Finite-size gap criteria for a qutrit chain with a matrix-product ground state

On an infinite chain with the states |0⟩, |1⟩, |2⟩, Ω has amplitudes ⋯A(s₁)A(s₂)⋯, where
A(0) = [[1,−1], [−1,1]]
A(1) = [[1,0], [1,−1]]
A(2) = [[0,0], [1,1]]
In H = Σhᵢ, each h projects 2 adjacent sites on the kernel of their density matrix in Ω. Bound the bulk gap Δ.

All bounds are rounded outwards (lower ones down, upper ones up). The percentage width comes from the printed bounds, as does the percentage after “at least”, which is rounded down.

The entries of A(s₁)A(s₂) give the 2-site states that occur in Ω:
(1,1): 2|00⟩ − |02⟩ + |10⟩ + |11⟩
(1,2): −2|00⟩ + |01⟩ − |02⟩ − |10⟩
(2,1): −2|00⟩ + |02⟩ + 2|10⟩ − |12⟩ + 2|21⟩ + |22⟩
(2,2): 2|00⟩ − |01⟩ + |02⟩ − 2|10⟩ + |11⟩ − |12⟩ − |21⟩ + |22⟩
They span 4 of 9 dimensions. Products of length 2 span all 2×2 matrices and 3 sites have exactly 4 zero-energy states. So on any longer stretch those differ only by their end indices, and Ω is the infinite chain's only one. The range of h is the orthogonal complement, spanned by these orthogonal vectors (squared norms in brackets):
φ₁ = |20⟩ (1)
φ₂ = |12⟩ + |22⟩ (2); φ₃ = |00⟩ + |01⟩ − |10⟩ − |11⟩ + 2|21⟩ (8); φ₄ = 2|01⟩ + 2|02⟩ + 2|11⟩ + |12⟩ − |22⟩ (14); φ₅ = 21|00⟩ + 93|01⟩ + 16|02⟩ + 35|10⟩ − 61|11⟩ − 48|12⟩ − 70|21⟩ + 48|22⟩ (23800)

H² is H plus anticommutators, and only those of overlapping terms can be negative. Projectors obey {h₁,h₂} ≥ −c(h₁ + h₂), where c² is the largest eigenvalue x < 1 of h₁h₂. Its distinct blocks with such an x above 0:
On the 27 states connected to |000⟩ h₁ and h₂ have ranks 15 and 15; x = 0.597
So c ≤ 0.773: H² ≥ (1 − 2c)H has coefficient −0.546 and fails.

Finite-size criteria. Let εₘ be the least nonzero level of m consecutive terms. Here ε₅ ≥ 0.2861, so for weights wⱼ the translates of (Σwⱼhⱼ)² sum to at least ε₅(Σwⱼ)²H/5, by Cauchy–Schwarz. That sum counts the products of terms n apart with weight qₙ = Σwⱼwⱼ₊ₙ. Compared with q₁H², it lacks only products of commuting terms, which are ≥ 0, and h² = h bounds its excess.
Knabe's flat weights: w = (1, 1, 1, 1, 1), q = (5, 4, 3, 2, 1), so 4H² + H ≥ (5²/5)·0.2861H, and Δ ≥ 0.107.
Gosset and Mozgunov's j(m + 1 − j): w = (5, 8, 9, 8, 5), q = (259, 224, 154, 80, 25), so 224H² + 35H ≥ (35²/5)·0.2861H, and Δ ≥ 0.156.

The transfer map E(X) = ΣA(s)XA(s)ᵀ is [[2,−1,−1,1], [0,0,1,−1], [0,1,0,−1], [3,−1,−1,3]] on X₁₁,X₁₂,X₂₁,X₂₂. From (x + 1)(x − 5)(x² − x + 1) = 0 its top eigenvalue is λ = 5, with left eigenvector L = [[2,−1], [−1,2]] and right R = [[2,−1], [−1,4]]. The next in modulus is 1.00e^(±0.33πi), so the correlation length is 0.621.

Upper bound. Superpose, with phases zˣ = e^(ikx), the states in which site x has B in place of A, where B(0) = 2e₁₂ − e₂₁, B(1) = 2e₁₂ + 2e₂₁, B(2) = 4e₂₂ in matrix units eᵢⱼ. A term of H feels only the copies with B under it, and each φ contributes:
φ | N = ⟨φ|BA + zAB⟩ | tr(N†LNR)/‖φ‖²
φ₁ | (−4−z)e₂₁ + (4+2z)e₂₂ | 300 + 208 cos k
φ₂ | 2e₁₁ + 2e₁₂ + 4e₂₁ + 4e₂₂ | 48
φ₃ | −ze₁₁ + (2+6z)e₂₁ + (−5−4z)e₂₂ | 165/2 + (293/4) cos k
φ₄ | (14−4z)e₁₁ − 2e₁₂ − 2e₂₁ − 4e₂₂ | 524/7 − (240/7) cos k
φ₅ | (−112−165z)e₁₁ + (−16+112z)e₁₂ + (−254+182z)e₂₁ + (423+28z)e₂₂ | 106.98 − (28563/700) cos k
The sum 612.34 + (5154/25) cos k, over λ²tr(LR) = 350, is the energy per site: 1.161 at k = π. Less their component 17/70 along Ω, copies 0,1,2,3 sites apart overlap by 3.03, −51/4900, −0.110, −0.0255, and the Fourier sum of all overlaps is the squared norm per site, 2.878. So Δ ≤ 0.404. The single mode Σₓe^(ikx)(Oₓ − ⟨O⟩)Ω with O = |0⟩⟨1| and k = π gives 0.727. Optimizing B on 1, 2, 3, 4, 5 sites (8, 24, 72, 216, 648 parameters, 3 s) gives Δ ≤ 0.397, 0.3784, 0.3766, 0.37648, 0.37648 at k = π.

The lower bounds from each length follow. A semidefinite program also finds a γ for which H² − γH splits into positive m-term pieces and positive distant products, so Δ ≥ γ.
m | largest matrix | εₘ ≥ | Knabe | Gosset–Mozgunov | unknowns in the program | γ | seconds
2 | 27 | 0.2272 | none | none | 11 | fails (≈ −0.078) | 0.02
3 | 81 | 0.2589 | none | none | 276 | 0.362 | 0.2
4 | 243 | 0.2804 | 0.0405 | 0.0957 | 3003 | 0.37555 | 11
5 | 729 | 0.2861 | 0.107 | 0.156 | – | not run | 0.5

So 0.37555 ≤ Δ ≤ 0.37648, a width of 0.25% of the upper bound. The level ε₅ ≤ 0.2862, with 42, 51, 7, <1, <1% of its energy on successive terms, lies at least 23% below Δ: the ends put it inside the bulk gap.

Multiplying A(1) by t and rebuilding h gives these brackets, from γ on 3 terms and B on 4 sites:
t | correlation length | Δ
1/3 | 0.565 | 0.223 to 0.328
1/2 | 0.538 | 0.357 to 0.395
1 | 0.621 | 0.362 to 0.377
2 | 1.44 | 0.0672 to 0.0931
3 | 2.72 | 0 to 0.0211